The Jordan–Wigner solution of the XY model on an open chain of four sites

Each site has a spin ½ with Pauli matrices X, Y, Z, and a string is a product of these. Enclose the lowest eigenvalue E₀ of
  (a) H = X₁X₂ − X₂X₃ − X₃X₄ + 2Y₁Y₂ + Y₂Y₃ − Y₃Y₄
  (b) H = −X₁X₂ + X₂X₃ − X₃X₄ − 2Y₁Y₂ − Y₂Y₃ − 2Y₃Y₄
  (c) H = X₁X₂ − 3X₂X₃ + X₃X₄ − 3Y₁Y₂ − Y₂Y₃ − 3Y₃Y₄

Bounds, including intermediate ones, are rounded outwards (lower ones down, upper ones up). Percentages come from the rounded numbers as printed.

(a) Let aⱼ = Z₁⋯Zⱼ₋₁Xⱼ and bⱼ = Z₁⋯Zⱼ₋₁Yⱼ, which all anticommute and square to 1. Then X₁X₂ = ia₂b₁, X₂X₃ = ia₃b₂, X₃X₄ = ia₄b₃, Y₁Y₂ = ia₁b₂, Y₂Y₃ = ia₂b₃, Y₃Y₄ = ia₃b₄. So H = Σ Mⱼₖ iaⱼbₖ. Rotating the a's and the b's separately makes M diagonal, so the levels are Σ ±ε over its singular values ε.

Here M = [[0, 2, 0, 0], [1, 0, 1, 0], [0, −1, 0, −1], [0, 0, −1, 0]] and MMᵀ = [[4, 0, −2, 0], [0, 2, 0, −1], [−2, 0, 2, 0], [0, −1, 0, 1]], with characteristic polynomial x⁴ − 9x³ + 23x² − 18x + 4 = (x² − 3x + 1)(x² − 6x + 4). Its roots x = ε² give
  ε² = 3/2 − √5/2, so 0.618 < ε < 0.619
  ε² = 3/2 + √5/2, so 1.618 < ε < 1.619
  ε² = 3 − √5, so 0.874 < ε < 0.875
  ε² = 3 + √5, so 2.288 < ε < 2.289
The lowest level is at least −0.619 − 0.875 − 1.619 − 2.289 = −5.402 and at most −5.398.

So −5.402 ≤ E₀ ≤ −5.398, and the gap 2ε to the next level is at least 1.236. The term-by-term bound, −7, is 30% deeper than this lower bound.

(b) Here M = [[0, −2, 0, 0], [−1, 0, −1, 0], [0, 1, 0, −2], [0, 0, −1, 0]] and MMᵀ = [[4, 0, −2, 0], [0, 2, 0, 1], [−2, 0, 5, 0], [0, 1, 0, 1]], with characteristic polynomial x⁴ − 12x³ + 44x² − 57x + 16 = (x² − 3x + 1)(x² − 9x + 16). Its roots x = ε² give
  ε² = 3/2 − √5/2, so 0.618 < ε < 0.619
  ε² = 3/2 + √5/2, so 1.618 < ε < 1.619
  ε² = 9/2 − √17/2, so 1.561 < ε < 1.562
  ε² = 9/2 + √17/2, so 2.561 < ε < 2.562
The lowest level is at least −0.619 − 1.562 − 1.619 − 2.562 = −6.362 and at most −6.358.

So −6.362 ≤ E₀ ≤ −6.358, and the gap 2ε to the next level is at least 1.236. The term-by-term bound, −8, is 26% deeper than this lower bound.

(c) Here M = [[0, −3, 0, 0], [1, 0, −1, 0], [0, −3, 0, −3], [0, 0, 1, 0]] and MMᵀ = [[9, 0, 9, 0], [0, 2, 0, −1], [9, 0, 18, 0], [0, −1, 0, 1]], with characteristic polynomial x⁴ − 30x³ + 163x² − 270x + 81 = (x² − 3x + 1)(x² − 27x + 81). Its roots x = ε² give
  ε² = 3/2 − √5/2, so 0.618 < ε < 0.619
  ε² = 3/2 + √5/2, so 1.618 < ε < 1.619
  ε² = 27/2 − 9√5/2, so 1.854 < ε < 1.855
  ε² = 27/2 + 9√5/2, so 4.854 < ε < 4.855
The lowest level is at least −0.619 − 1.619 − 1.855 − 4.855 = −8.948 and at most −8.944.

So −8.948 ≤ E₀ ≤ −8.944, and the gap 2ε to the next level is at least 1.236. The term-by-term bound, −12, is 34% deeper than this lower bound.